Density-matrix bounds for H₂CSCH₂ as it twists about C1–S, (6e, 6o)

The model geometry is planar C2v, with these bond lengths in Å: each C–S 1.63; C1–H1, C2–H4 1.08; C1–H2, C2–H3 1.09. Angles: C2–S–C1 116°, H1–C1–S 116°, H2–C1–S 124°. Dihedral: C2–S–C1–H1 180°. From there the two halves turn rigidly about C1–S, until the dihedral H1–C1–S–C2 is θ = 180°, 160°, 140°, 125°, 110°, 100° and 90°. At each point H is the Coulomb Hamiltonian of 6 electrons in the 6 natural orbitals of a singlet CASSCF/cc-pVDZ solution, with 13 inner orbitals kept full. This finite model is defined by its integrals in double precision, and its lower bounds say nothing about the continuum.

Orbitals at 180° (main atomic weights):
1: σ(C1–S, C1–H1); C1 2s 29%, H1 1s 28%, C1 2p 23%
2: σ(C1–S, C1–H1); C1 2p 48%, S 3p 30%
3: mixed π; C1 2p 55%, C2 2p 38%
4: π*(C–S); C1 2p 37%, C2 2p 31%, S 3p 30%
5: σ*(C1–S, C1–H1); C1 2s 29%, S 3p 25%, C1 2p 16%
6: σ*(C1–H1); H1 1s 40%, C1 2p 38%

E(θ) is H's lowest singlet eigenvalue, in millihartree (mEh) from −475.474 hartree. The correlation energy will mean its depth below the restricted Hartree–Fock solution of H that is reached from Φ, the closed-shell determinant of these orbitals with most weight in that state. How do the lower bounds hold up along this path, and do MP2 or coupled cluster fall below them?

Energy bounds are rounded outwards (lower ones down, upper ones up), and MP2, CCSD and CCSD(T) energies towards E. The bounds' gaps, and the percentages that follow, come from the printed numbers.

⟨H⟩ is linear in the one- and two-electron density matrices (the moments), so its minimum under conditions that every state obeys is a lower bound, here certified in interval arithmetic. The minimizing moments are called the optimum. With annihilators a, occupations n = a†a and their total N, ⟨B†B⟩ ≥ 0 for any linear combination B of monomials aa (D), a†a† (Q) or a†a (G). For aaa (T1) or a†aa (T2), the three-electron terms cancel in ⟨B†B + BB†⟩ ≥ 0. The moments are spin-invariant, and obey the sum rules ⟨X(N − 6)⟩ = ⟨XS_z⟩ = 0 for X = 1 or a†a.

Full CI gives the trial state Ψ, which is numerically exact, so the gaps below are the lower bounds' own slack.
θ | natural occupations | weight of Φ | correlation energy | E ≤
180° | 1.98 1.98 1.85 0.15 0.02 0.02 | 0.91 | 81.4 | −81.874
160° | 1.98 1.98 1.84 0.16 0.02 0.02 | 0.90 | 82.4 | −78.201
140° | 1.98 1.98 1.81 0.19 0.02 0.02 | 0.89 | 85.4 | −67.450
125° | 1.98 1.98 1.76 0.24 0.02 0.02 | 0.87 | 89.4 | −55.131
110° | 1.98 1.98 1.68 0.32 0.02 0.02 | 0.82 | 96.8 | −39.734
100° | 1.98 1.98 1.53 0.47 0.02 0.02 | 0.75 | 110 | −28.801
90° | 1.98 1.98 1.02 0.98 0.02 0.02 | 0.50 | 159 | −22.187

Lower bounds, with each gap as a share of the correlation energy:
θ | DQ | DQG | DQG+T1 | DQG+T1+T2
180° | −302 (270%) | −87.15 (6.5%) | −82.927 (1.3%) | −82.043 (0.21%)
160° | −295 (263%) | −83.49 (6.4%) | −79.230 (1.2%) | −78.364 (0.20%)
140° | −278 (247%) | −72.76 (6.2%) | −68.419 (1.1%) | −67.595 (0.17%)
125° | −261 (230%) | −60.47 (6.0%) | −56.050 (1.0%) | −55.260 (0.14%)
110° | −244 (211%) | −45.17 (5.6%) | −40.601 (0.90%) | −39.845 (0.11%)
100° | −234 (187%) | −34.39 (5.1%) | −29.594 (0.72%) | −28.891 (0.082%)
90° | −226 (128%) | −27.78 (3.5%) | −22.692 (0.32%) | −22.231 (0.028%)
mean seconds | 0.09 | 0.2 | 0.3 | 1.9

Next is the DQG optimum, uncertified. An eigenvalue is the least value of a condition's mean square over B with coefficients of norm 1 (– if above −10⁻⁵).
θ | DQG gap | largest difference from Ψ's occupations | T1 eigenvalue | T2 eigenvalue | gap closed by T1
180° | 5.276 | 0.010 | −0.0039 | −0.0074 | 80%
160° | 5.289 | 0.010 | −0.0040 | −0.0074 | 81%
140° | 5.31 | 0.0090 | −0.0041 | −0.0073 | 82%
125° | 5.339 | 0.0075 | −0.0043 | −0.0076 | 83%
110° | 5.436 | 0.0045 | −0.0047 | −0.0079 | 84%
100° | 5.589 | 0.0036 | −0.0052 | −0.0082 | 86%
90° | 5.593 | 0.0045 | −0.0057 | −0.010 | 91%

At 180°, Ψ has the leading weights |222000⟩ 0.909, |220200⟩ 0.066, |121110⟩ 0.0038 (digits are occupations of that point's natural orbitals, in order). The DQG optimum violates T1, for example on orbitals 1 [σ(C1–S, C1–H1)], 3 [mixed π], 4 [π*(C–S)] and 5 [σ*(C1–S, C1–H1)]. Take B₁ = a₅↑a₃↓a₃↑ and B₂ = a₄↑a₃↑a₁↓ (braces are anticommutators).
rounded mean of | Ψ | DQG
{B₁†, B₁} = n₃↑n₃↓n₅↑ + (1−n₃↑)(1−n₃↓)(1−n₅↑) = 1 − n₃↑ − n₃↓ − n₅↑ + n₃↑n₃↓ + n₃↑n₅↑ + n₃↓n₅↑ | 0.0734 | 0.0793
{B₂†, B₂} = n₁↓n₃↑n₄↑ + (1−n₁↓)(1−n₃↑)(1−n₄↑) | 0.0017 | 0.0002
{B₁†, B₂} = −[n₃↑ + (1−n₃↑)]a†₃↓a†₅↑a₄↑a₁↓ = −a†₃↓a†₅↑a₄↑a₁↓ | 0.0083 | 0.0118
In the last column the cross term's size exceeds the Cauchy–Schwarz limit √(0.0793×0.0002) = 0.0040. For B = B₁ − 5B₂, ⟨B†B + BB†⟩ = 0.0793 + 25×0.0002 − 10×0.0118 = −0.0337, against 0.0329 in Ψ. Alone, this 2×2 block gives E ≥ −87.04, closing 2.1% of the gap.

That optimum also violates T2, for example on orbitals 1 [σ(C1–S, C1–H1)], 3 [mixed π], 4 [π*(C–S)] and 5 [σ*(C1–S, C1–H1)]. Take B₁ = a†₅↓a₄↑a₁↑ and B₂ = a†₄↓a₄↑a₃↑.
rounded mean of | Ψ | DQG
{B₁†, B₁} = n₁↑n₄↑(1−n₅↓) + (1−n₁↑)(1−n₄↑)n₅↓ = n₅↓ + n₁↑n₄↑ − n₁↑n₅↓ − n₄↑n₅↓ | 0.0719 | 0.0762
{B₂†, B₂} = n₃↑n₄↑(1−n₄↓) + (1−n₃↑)(1−n₄↑)n₄↓ | 0.0020 | 0.0004
{B₁†, B₂} = −[n₄↑ + (1−n₄↑)]a†₁↑a†₄↓a₅↓a₃↑ = −a†₁↑a†₄↓a₅↓a₃↑ | 0.0083 | 0.0118
In the last column the cross term's size exceeds the Cauchy–Schwarz limit √(0.0762×0.0004) = 0.0055. For B = B₁ − 5B₂, ⟨B†B + BB†⟩ = 0.0762 + 25×0.0004 − 10×0.0118 = −0.0318, against 0.0389 in Ψ. Alone, this 2×2 block gives E ≥ −87.05, closing 1.9% of the gap.

At 90°, where the DQG gap is largest in mEh, Ψ has the leading weights |222000⟩ 0.501, |220200⟩ 0.479, |202020⟩ 0.0030. The DQG optimum violates T1, for example on orbitals 1 [σ(C1–S)], 3, 4 [mixed] and 6 [σ*(C1–S)]. Take B₁ = a₄↓a₄↑a₁↑ and B₂ = a₆↓a₄↑a₃↑.
rounded mean of | Ψ | DQG
{B₁†, B₁} = n₁↑n₄↑n₄↓ + (1−n₁↑)(1−n₄↑)(1−n₄↓) = 1 − n₁↑ − n₄↑ − n₄↓ + n₁↑n₄↑ + n₁↑n₄↓ + n₄↑n₄↓ | 0.4867 | 0.4866
{B₂†, B₂} = n₃↑n₄↑n₆↓ + (1−n₃↑)(1−n₄↑)(1−n₆↓) | 0.0022 | −0.0002
{B₁†, B₂} = [n₄↑ + (1−n₄↑)]a†₁↑a†₄↓a₆↓a₃↑ = a†₁↑a†₄↓a₆↓a₃↑ | 0.0174 | 0.0246
The last column's −0.0002 for B₂ is already impossible, and the cross term makes it worse. For B = B₁ − 12B₂, ⟨B†B + BB†⟩ = 0.4866 − 144×0.0002 − 24×0.0246 = −0.1326, against 0.3859 in Ψ. Alone, this 2×2 block gives E ≥ −27.62, closing 2.9% of the gap.

That optimum also violates T2, for example on orbitals 2 [σ(C1–H1)], 3, 4 [mixed] and 5 [σ*(C1–H1)]. Take B₁ = a†₅↓a₄↓a₄↑ and B₂ = a†₂↑a₄↑a₃↑.
rounded mean of | Ψ | DQG
{B₁†, B₁} = n₄↑n₄↓(1−n₅↓) + (1−n₄↑)(1−n₄↓)n₅↓ = n₅↓ + n₄↑n₄↓ − n₄↑n₅↓ − n₄↓n₅↓ | 0.4868 | 0.4864
{B₂†, B₂} = (1−n₂↑)n₃↑n₄↑ + n₂↑(1−n₃↑)(1−n₄↑) | 0.0024 | 0.0003
{B₁†, B₂} = −[n₄↑ + (1−n₄↑)]a†₂↑a†₄↓a₅↓a₃↑ = −a†₂↑a†₄↓a₅↓a₃↑ | −0.0191 | −0.0291
In the last column the cross term's size exceeds the Cauchy–Schwarz limit √(0.4864×0.0003) = 0.0121. For B = B₁ + 11B₂, ⟨B†B + BB†⟩ = 0.4864 + 121×0.0003 − 22×0.0291 = −0.1175, against 0.3570 in Ψ. Alone, this 2×2 block gives E ≥ −27.65, closing 2.3% of the gap.

MP2, CCSD (iterated from the CISD amplitudes) and CCSD(T) are floating-point values for the same H, on the restricted Hartree–Fock solution that Φ relaxes to. A value below a lower bound is marked with the first rung that shows it. Unmarked values lie above E.
θ | HOMO–LUMO gap (hartree) | MP2 | CCSD | CCSD(T)
180° | 0.41 | −62.6 | −81.36 | −81.49
160° | 0.40 | −58.0 | −77.67 | −77.81
140° | 0.38 | −44.5 | −66.83 | −67.06
125° | 0.35 | −28.6 | −54.35 | −54.76
110° | 0.32 | −6.9 | −38.63 | −39.540
100° | 0.28 | 15.0 | −27.41 | −29.36 < DQG+T1+T2
90° | 0.21 | 62.9 | −22.289 < DQG+T1+T2 | −33.0 < DQG
CCSD(T) is below this H's exact energy at 100° and 90°, at 90° by at least −22.231 − (−33.0) = 10.769 mEh (6.8% of the correlation energy). CCSD is below this H's exact energy at 90°, by at least −22.231 − (−22.289) = 0.058 mEh (0.036% of the correlation energy).

One point's lower bound and another's upper bound enclose E(90°) − E(180°), which the trial energies put at 59.687.
conditions | at least | at most | width over that
DQG | −27.78 − (−81.874) = 54.094 | −22.187 − (−87.15) = 64.963 | 18%
DQG+T1 | −22.692 − (−81.874) = 59.182 | −22.187 − (−82.927) = 60.74 | 2.6%
DQG+T1+T2 | −22.231 − (−81.874) = 59.643 | −22.187 − (−82.043) = 59.856 | 0.36%
DQG+T1 proves that 180° is the lowest of these points in this orbital space, whereas DQG cannot rule out 160°.